Spectral gap of wires joined as a complete graph K₅

The wires are AD, AE, DE of length 2; AB, AC, BC, BD, BE, CD, CE of length 3. The Hamiltonian is −d²/dx², with ψ continuous and outgoing slopes that add up to zero at each vertex, so λ₁ = 0. Bound the gap λ₂. How far does it rise when two vertices are merged?

Bounds are rounded outwards (lower ones down, upper ones up). Percentages and ratios come from the printed bounds.

The closed walk AEDCEBDACBA uses every wire once, so the graph can be cut open into a ring of length 27: λ₂ ≥ 4π²/729 ≥ 0.0541.

From above, take ψ linear on each wire, with A = 0, B = 1, C = −1, D = 0, E = 0.

wire | ℓ | ∫ψ′² | ∫ψ | ∫ψ²
AB | 3 | 1/3 | 3/2 | 1
AC | 3 | 1/3 | −3/2 | 1
AD | 2 | 0 | 0 | 0
AE | 2 | 0 | 0 | 0
BC | 3 | 4/3 | 0 | 1
BD | 3 | 1/3 | 3/2 | 1
BE | 3 | 1/3 | 3/2 | 1
CD | 3 | 1/3 | −3/2 | 1
CE | 3 | 1/3 | −3/2 | 1
DE | 2 | 0 | 0 | 0
all | 27 | 10/3 | 0 | 7

Its mean is zero, so λ₂ ≤ (10/3)/7 = 10/21 ≤ 0.4762.

On all such functions, ∫ψ′² − 0.45∫ψ² has the diagonal (0.1667, −0.4667, −0.4667, 0.1667, 0.1667) and the off-diagonals −0.65 for ℓ = 2 and −0.5583 for ℓ = 3. Of its pivots 0.167, −2.34, 0.187, 0.773, 0.770, one is negative, so these functions' gap exceeds 0.45. The rest of a general ψ vanishes at the vertices, adds its energy without a cross term, and costs at least π²/9. By Cauchy–Schwarz, 1/λ₂ ≤ 1/0.45 + 9/π², so λ₂ ≥ 0.3190. Dividing the wires into equal elements, the same two arguments give:

length | nodes | lower | upper | width/upper | time
1 | 22 | 0.366 | 0.381 | 3.9% | 3 ms
1/2 | 49 | 0.3688 | 0.3724 | 0.97% | 4 ms
1/4 | 103 | 0.36929 | 0.37017 | 0.24% | 9 ms
1/8 | 211 | 0.36941 | 0.36963 | 0.060% | 40 ms

On a wire of length ℓ, a solution of energy k² is fixed by its end values, which allows an exact count. The number of levels below k² is Σ⌊kℓ/π⌋ plus the number of negative Gaussian pivots of the vertex matrix with diagonal Σ cot kℓ and off-diagonals −1/sin kℓ.

Here every kℓ is below π, so only the pivots count.

k | pivots, A to E | count
0.60782 | 0.225, −5.76, 0.00013, 1.26, 1.26 | 1
0.60783 | 0.225, −5.77, −0.00011, 1.26, 1.26 | 2

The count alone gives 0.369445 ≤ λ₂ ≤ 0.369458, and its lower bound is 6.8 times the first one.

Merging is one constraint, so the new gap lies between λ₂ and λ₃. The same count gives λ₃ ≤ 0.4435, and is repeated for each of the ten pairs.

merged | trial ψ at its vertices | new λ₂ ≥ | new λ₂ ≤ | change of midpoint
B with C | 1, −1 | 0.44346 | 0.44347 | +20%
A with B | 0, 1 | 0.38859 | 0.38860 | +5.2%
A with C | 0, −1 | 0.38859 | 0.38860 | +5.2%
B with D | 1, 0 | 0.38859 | 0.38860 | +5.2%
B with E | 1, 0 | 0.38859 | 0.38860 | +5.2%
C with D | −1, 0 | 0.38859 | 0.38860 | +5.2%
C with E | −1, 0 | 0.38859 | 0.38860 | +5.2%
A with D | 0, 0 | 0.36945 | 0.36946 | unresolved
A with E | 0, 0 | 0.36945 | 0.36946 | unresolved
D with E | 0, 0 | 0.36945 | 0.36946 | unresolved

Among these, the largest rise is 20%, for B with C.